Casimir bounds for Fe₁₄ as a ring of 7 with a dangling site on each vertex

All 14 sites are Fe³⁺ (s = 5/2). H = Σ J Sᵢ·Sⱼ over 14 bonds (model values, cm⁻¹):
J = 10 on 1–2, 1–7, 1–8, 2–3, 2–9, 3–4, 3–10, 4–5, 4–11, 5–6, 5–12, 6–7, 6–13, 7–14
Bound E₀, the lowest of its 7.8×10¹⁰ energies, by splitting H into solvable pieces.

Bounds, including those in the coupled state's steps, are rounded outwards (lower ones down, upper ones up). Gaps, the slack and its shares come from the printed numbers.

If H is a sum of pieces, E₀ is at least the sum of their lowest eigenvalues. S(A) sums the spins on the sites A, so S(A)² = Σ s(s+1) + 2Σ Sᵢ·Sⱼ. Two such spins of sizes a and b, coupled to c (written a ⊗ b → c), have S(A)·S(B) = [c(c+1) − a(a+1) − b(b+1)]/2. Images are under the 14 symmetries generated by (2 7)(3 6)(4 5)(9 14)(10 13)(11 12) and (1 2 3 4 5 6 7)(8 9 10 11 12 13 14).

Minimizing each bond, E₀ ≥ −14×10×(5/2)×(5/2 + 1) = −1225. That would need S₁·S(2,7,8) = −3×8.75 = −26.25, below its minimum −21.25.

A star is a site with some of its neighbours. A linear program shares the couplings among stars:
  5 S₁·S(2,8) ≥ −5×(5/2)×(5 + 1) = −75 [14 images]
Pairs in several pieces get their full J: 2×5 = 10 on 1–2, 1–8 (and pairs equivalent by symmetry). So E₀ ≥ −14×75 = −1050.

Any state's mean energy bounds E₀ from above. A collinear state with 2, 4, 6, 7, 8, 10, 12 down frustrates 6–7 and gives −13×62.5 + 62.5 = −750. In a coupled state Sᵢ acts as gᵢS(A) (projection theorem), with g = 1 at first. Joining A to B adds the energy K times the product S(A)·S(B), where K = Σ J gᵢgⱼ over the bonds between them:
  Align S(1,14) to 5: g = 1/2.
  Align S(2,10) to 5: g = 1/2.
  Align S(3,11) to 5: g = 1/2.
  Align S(4,12) to 5: g = 1/2.
  Align S(7,13) to 5: g = 1/2.
  S(4,12) with S₅, 5 ⊗ 5/2 → 5/2: product (8.75 − 30 − 8.75)/2 = −15, K = 2×10×(1/2) = 10, energy −150; g scales by (30 − 15)/8.75 = 12/7 and −5/7.
  S₆ with S(7,13), 5/2 ⊗ 5 → 5/2: product (8.75 − 8.75 − 30)/2 = −15, K = 2×10×(1/2) = 10, energy −150; g scales by (8.75 − 15)/8.75 = −5/7 and 12/7.
  S(3,11) with S(4,5,12), 5 ⊗ 5/2 → 5/2: product (8.75 − 30 − 8.75)/2 = −15, K = 2×10×(1/2)×(6/7) = 60/7, energy −900/7; g scales by (30 − 15)/8.75 = 12/7 and −5/7.
  S(1,14) with S(6,7,13), 5 ⊗ 5/2 → 5/2: product (8.75 − 30 − 8.75)/2 = −15, K = 2×10×(1/2)×(6/7) = 60/7, energy −900/7; g scales by (30 − 15)/8.75 = 12/7 and −5/7.
  S(1,6,7,13,14) with S₉, 5/2 ⊗ 5/2 → 5: product (30 − 8.75 − 8.75)/2 = 6.25, K = 0, energy 0; g scales by 1/2 and 1/2.
  S(2,10) with S(3,4,5,11,12), 5 ⊗ 5/2 → 5/2: product (8.75 − 30 − 8.75)/2 = −15, K = 2×10×(1/2)×(6/7) = 60/7, energy −900/7; g scales by (30 − 15)/8.75 = 12/7 and −5/7.
  S(2,3,4,5,10,11,12) with S₈, 5/2 ⊗ 5/2 → 5: product (30 − 8.75 − 8.75)/2 = 6.25, K = 0, energy 0; g scales by 1/2 and 1/2.
  S(1,6,7,9,13,14) with S(2,3,4,5,8,10,11,12), 5 ⊗ 5 → 0: product (0 − 30 − 30)/2 = −30, K = 10×(3/7)×(3/7) + 2×10×(3/7)×(1/2) + 10×(−125/686)×(25/98) > 5.65761, energy < −169.728.
So E₀ ≤ −2×150 − 3×900/7 − 169.728 < −855.44, with S = 0.

method | certified E₀ | relative gap to −944.73
14 bonds | ≥ −1225.00 | 30%
+ 28 stars | ≥ −1050.00 | 11%
+ mixtures of S(A)², S(B)², S(A)·S(B) on pairs, ≤ 6 connected sites, stars or bicliques (<0.1 s) | ≥ −1040.11 | 10%
SDP, ⟨O†O⟩ ≥ 0 for O linear in the spins (10 moments, <0.1 s) | ≥ −1164.35 | 23%
SDP, O quadratic (344 moments, 0.4 s) | ≥ −952.55 | 0.83%
collinear | ≤ −750.00 | 21%
coupled | ≤ −855.44 | 9.5%
matrix-product state (80 multiplets kept, S = 0, 2 s) | ≤ −944.73 | 0

Uncertified ⟨Sᵢ·Sⱼ⟩, averaged over images, in the matrix-product state (coupled state in brackets): −5.94 (−5.49) on 1–2, −7.56 (−6.73) on 1–8. The last split's slack, −944.73 + 1050 = 105.27, divides among its pieces by how far their means in that state (from unrounded correlations) exceed their minima:
piece | mean | minimum | share with images
5 S₁·S(2,8) | −67.48 | −75 | 100%